Ground-state bootstrap of two coupled Kerr oscillators with two-photon driving

Bosonic modes a and b have, with no cut-off on the number of quanta,
  H = a†²a² − 3a†a − (a†² + a²) + b†²b² − 3b†b − (b†² + b²) − (a†b† + ab).
Bound its lowest eigenvalue E₀ on both sides.

Bounds, including derived ones, are rounded outwards (lower ones down, upper ones up). Widths and growth factors come from the printed numbers, and keep two significant digits.

Means are taken in a ground state, averaged over (a, b) → (−a, −b), (a, b) → (b, a) and complex conjugation, so they are real. The equations of motion are
  [a, H] = 2a†a² − 2a† − 3a − b†
  [b, H] = 2b†b² − a† − 2b† − 3b
Stationarity, ⟨[O, H]⟩ = 0, gives
  O = a²: 4⟨a†a³⟩ − 4⟨a²⟩ − 4⟨a†a⟩ − 2⟨b†a⟩ − 2 = 0
  O = ab: 2⟨a†a²b⟩ + 2⟨b†ab²⟩ − ⟨a†a⟩ − 6⟨ab⟩ − 4⟨b†a⟩ − ⟨b†b⟩ − 1 = 0
  O = b²: 4⟨b†b³⟩ − 2⟨b†a⟩ − 4⟨b²⟩ − 4⟨b†b⟩ − 2 = 0
No operator lowers the ground energy, so ⟨O†[H, O]⟩ ≥ 0:
  O = a: −2⟨a†²a²⟩ + 2⟨a²⟩ + 3⟨a†a⟩ + ⟨ab⟩ ≥ 0
  O = a†: 2⟨a†²a²⟩ − 2⟨a²⟩ + ⟨a†a⟩ − ⟨ab⟩ − 3 ≥ 0
  O = a†a: 4⟨a²⟩ + ⟨ab⟩ ≥ 0
  O = a†b: 2⟨a†²b†a²b⟩ − 2⟨a†b†²ab²⟩ + ⟨a†a²b⟩ − 2⟨b†a²b⟩ + 2⟨a†ab²⟩ + 4⟨a†b†ab⟩ − ⟨b†ab²⟩ − 2⟨b†²b²⟩ + 2⟨ab⟩ + 2⟨b²⟩ ≥ 0

By themselves, squares O†O with O above degree 2 add nothing, since their leading terms can't cancel. They count in the rows that impose both ⟨O†O⟩ ≥ 0 and ⟨O†[H, O]⟩ ≥ 0. The table has the least and greatest ⟨H⟩ that the constraints allow, for all O up to a degree, from exactly checked semidefinite duals. The width between them is relative to 1.17, the best upper bound's gain over the best coherent state, whose energy is about −18.

constraints | free moments | lower | upper | width | seconds
squares only | 15 | −19.321 | none | — | 0.05
both, degree 2 | 21 | −19.312 | −4.811 | 12 | 0.1
both, degree 3 | 44 | −19.193 | −8.918 | 8.8 | 0.3
both, degree 4 | 78 | −19.16950 | −18.707 | 0.40 | 2
both, degree 5 | 125 | −19.16937117 | −19.16870 | 5.7×10⁻⁴ | 11
both, degree 6 | 187 | −19.16937110 | −19.16911 | 2.2×10⁻⁴ | 66

A trial state with 30 oscillator states a mode gives E₀ ≤ −19.16937109. With constraints left out at degree 4, each bound's distance from the opposite end of the best interval, [−19.16937110, −19.16937109], grows by the factor in brackets:

restriction | lower | upper
O above degree 2 only annihilates | −19.269 (×770) | −6.020 (×28)
O above degree 2 has at most one creation operator | −19.186 (×130) | −11.103 (×17)
no O above degree 2 mixes modes | −19.1758 (×50) | −8.493 (×23)
⟨O†[H, O]⟩ ≥ 0 only to degree 3, stationarity kept | −19.16952 (×1.2) | −18.593 (×1.2)
⟨O†O⟩ only to degree 3 | −19.1755 (×48) | −11.618 (×16)

With ⟨H⟩ at most the trial state's energy, the constraints bound other means, beside uncertified values.

mean of | certified at degree 4 | an optimum with squares only
a†a | [3.20600, 3.20640] | 3.22
a†²a² | [8.9062, 8.9085] | 8.83
a†² + a² | [5.67639, 5.67737] | 5.65
a†b + b†a | [6.1326, 6.1342] | 6.12
a†b† + ab | [6.39262, 6.39359] | 6.36
a†b†ab | [10.5540, 10.5561] | 10.56

The best coherent state, rounded to a = 1.7 and b = 1.7, gives E₀ ≤ −17.975. The ratio ⟨a†²a²⟩/⟨a†a⟩² is in [0.8662, 0.8668], so the number distribution is narrower than Poisson's. The covariance of a†a and b†b is positive, in [0.2729, 0.2777].